Confining the equilibrium size of ¹A₁ in two electrons on charges 1/3, 1, 1/3, 1/3 and 1/3 (centred tetrahedron)

Two electrons move in the continuum around fixed point charges: X(2), X(3), X(4) and X(5) form a regular tetrahedron, at a distance R from X(1) at its centre. In atomic units Ĥ = h₁ + h₂ + 1/r₁₂ + C/R, with h = −∇²/2 − (1/3)/r_X(1) − 1/r_X(2) − (1/3)/r_X(3) − (1/3)/r_X(4) − (1/3)/r_X(5). Here C/R is the centres' exact repulsion, so C is 3·(1/9)/1 + (1/3)/1 + 3·(1/9)/1.633 + 3·(1/3)/1.633 ≈ 1.483. The point group is C3v, with X(1) at (0, 0, 0.29)R, X(2) at (0, 0, −0.71)R and X(3) at (0.94, 0, 0.62)R and the others placed by symmetry. E(R) is the lowest level in ¹A₁ (totally symmetric). Where is its minimum, with the shape held fixed?

Bounds are rounded outwards (lower ones down, upper ones up), C is rounded down in the bound for small R, and each chord's constant term comes from its rounded slope. Gaps and percentages come from the printed numbers, and the gaps are rounded up.

At each size, h is replaced by certified lower bounds on its levels, and 1/r₁₂ by the smaller (Q r₁₂ Q)⁻¹ on a set Q of orbital pairs. That is Bazley's lower bound on E, and it also gives a ρ below the next level. A normalized ψ of K correlated Gaussians gives the upper bound λ, with residual r = (Ĥ − λ)ψ. For a shift c that makes Ĥ + c positive, (Ĥ − E)(Ĥ − ρ)/(Ĥ + c) ≥ 0. This weighted form of Temple's inequality puts E within the gap μ(ρ + c)/(ρ − λ) of λ, for a certified μ ≥ ⟨r|(Ĥ + c)⁻¹|r⟩, rounded up far enough to cover the rounding of λ. An uncertified scan with a small basis locates the well and guides the choice of sizes. At R = 1.55, where ρ = −0.439 and c = 2.924:

K | λ | weighted gap
8 | −0.7886 | 0.00966·2.485/0.3496 ≤ 0.0687
16 | −0.7922 | 0.00215·2.485/0.3532 ≤ 0.0152
32 | −0.79297 | 0.000355·2.485/0.35397 ≤ 0.00250
64 | −0.793094 | 4.46×10⁻⁵·2.485/0.354094 ≤ 0.000313
128 | −0.7931098 | 4.62×10⁻⁶·2.485/0.3541098 ≤ 0.0000325

The well's lowest upper bound is U = −0.7931098, at R = 1.55. Other sizes, each with its own c, can do with fewer Gaussians where they lie well above that:

R | Bazley | ρ | K | λ | weighted gap | best lower bound L | seconds
0.4 | 0.4997 | 1.388 | 8 | 0.5396 | 0.0110·5.281/0.8484 ≤ 0.0685 | 0.4997 | 6.1
0.95 | −0.7173 | −0.151 | 16 | −0.69364 | 0.00168·2.988/0.54264 ≤ 0.00926 | −0.70290 | 7.6
1.35 | −0.8052 | −0.380 | 64 | −0.786892 | 3.93×10⁻⁵·2.562/0.406892 ≤ 0.000248 | −0.787140 | 18
1.49 | −0.8091 | −0.422 | 128 | −0.7925988 | 4.79×10⁻⁶·2.503/0.3705988 ≤ 0.0000324 | −0.7926312 | 65
1.53 | −0.8092 | −0.433 | 128 | −0.7930427 | 4.95×10⁻⁶·2.478/0.3600427 ≤ 0.0000341 | −0.7930768 | 64
1.55 | −0.8094 | −0.439 | 128 | −0.7931098 | 4.62×10⁻⁶·2.485/0.3541098 ≤ 0.0000325 | −0.7931423 | 57
1.577 | −0.8089 | −0.444 | 128 | −0.7930518 | 5.66×10⁻⁶·2.456/0.3490518 ≤ 0.0000399 | −0.7930917 | 49
1.615 | −0.8083 | −0.452 | 128 | −0.7927094 | 4.71×10⁻⁶·2.45/0.3407094 ≤ 0.0000339 | −0.7927433 | 58
1.75 | −0.8039 | −0.477 | 64 | −0.789512 | 4.38×10⁻⁵·2.416/0.312512 ≤ 0.000339 | −0.789851 | 22
2.2 | −0.7796 | −0.529 | 64 | −0.767875 | 4.83×10⁻⁵·2.357/0.238875 ≤ 0.000477 | −0.768352 | 19
3.7 | −0.7027 | −0.594 | 8 | −0.690 | 0.00813·2.386/0.096 ≤ 0.203 | −0.7027 | 7.4
8 | −0.6303 | −0.631 | 8 | −0.615 | no bound | −0.6303 | 6.6

Scaling lengths by R turns R²Ĥ into a kinetic energy plus R times a fixed potential, so R²E is concave and lies above its chords. Between sizes a and b, R²(E − U) is therefore at least its own chord less |U|(R − a)(b − R). Give each size with L > U the reach w = R√((L − U)/|U|), rounded down. By Cauchy–Schwarz, E stays above U between two sizes whose reaches add up to more than the step between them:

R | L − U | w | w + next w, against the step
0.4 | 1.2928098 | 0.51 | 0.83 > 0.55
0.95 | 0.0902098 | 0.32 | 0.437 > 0.4
1.35 | 0.0059698 | 0.117 | 0.1536 > 0.14
1.49 | 0.0004786 | 0.0366 | 0.04646 > 0.04
1.53 | 0.0000330 | 0.00986 | —
1.55 | −0.0000325 | no reach | —
1.577 | 0.0000181 | 0.00753 | 0.04223 > 0.038
1.615 | 0.0003665 | 0.0347 | 0.1467 > 0.135
1.75 | 0.0032588 | 0.112 | 0.5 > 0.45
2.2 | 0.0247578 | 0.388 | 1.628 > 1.5
3.7 | 0.0904098 | 1.24 | 4.86 > 4.3
8 | 0.1628098 | 3.62 | —

For small R, uniting the centres and dropping the electrons' repulsion (1s², charge 7/3) gives E ≥ −49/9 + 1.4831/R, which is at least −0.51 up to R = 0.3. Its reach there is 0.179, and 0.689 > 0.1 joins it to R = 0.4. Over R ≤ 8, then, E is lowest between R = 1.53 and 1.577 (±1.5%), which proves a local minimum. The chords there, rounded down to R²E ≥ 1.8928200 − 2.4505448R and 1.9314933 − 2.4754953R, keep E above −0.793152 and −0.793179, so that minimum is in [−0.793179, −0.7931098]. Reaching R = 8 from there costs at least 0.1628098. The minimum is between 0.2375542 and 0.237624 below separated centres with one 1s electron on a charge 1 and one 1s electron on a charge 1/3 (−1/2 − 1/18 = −5/9), a depth known to ±0.015%. Other ways of breaking up, or of changing shape, may lie lower. Bazley's bounds alone first exceed U at R = 0.95 and 2.2, going outwards.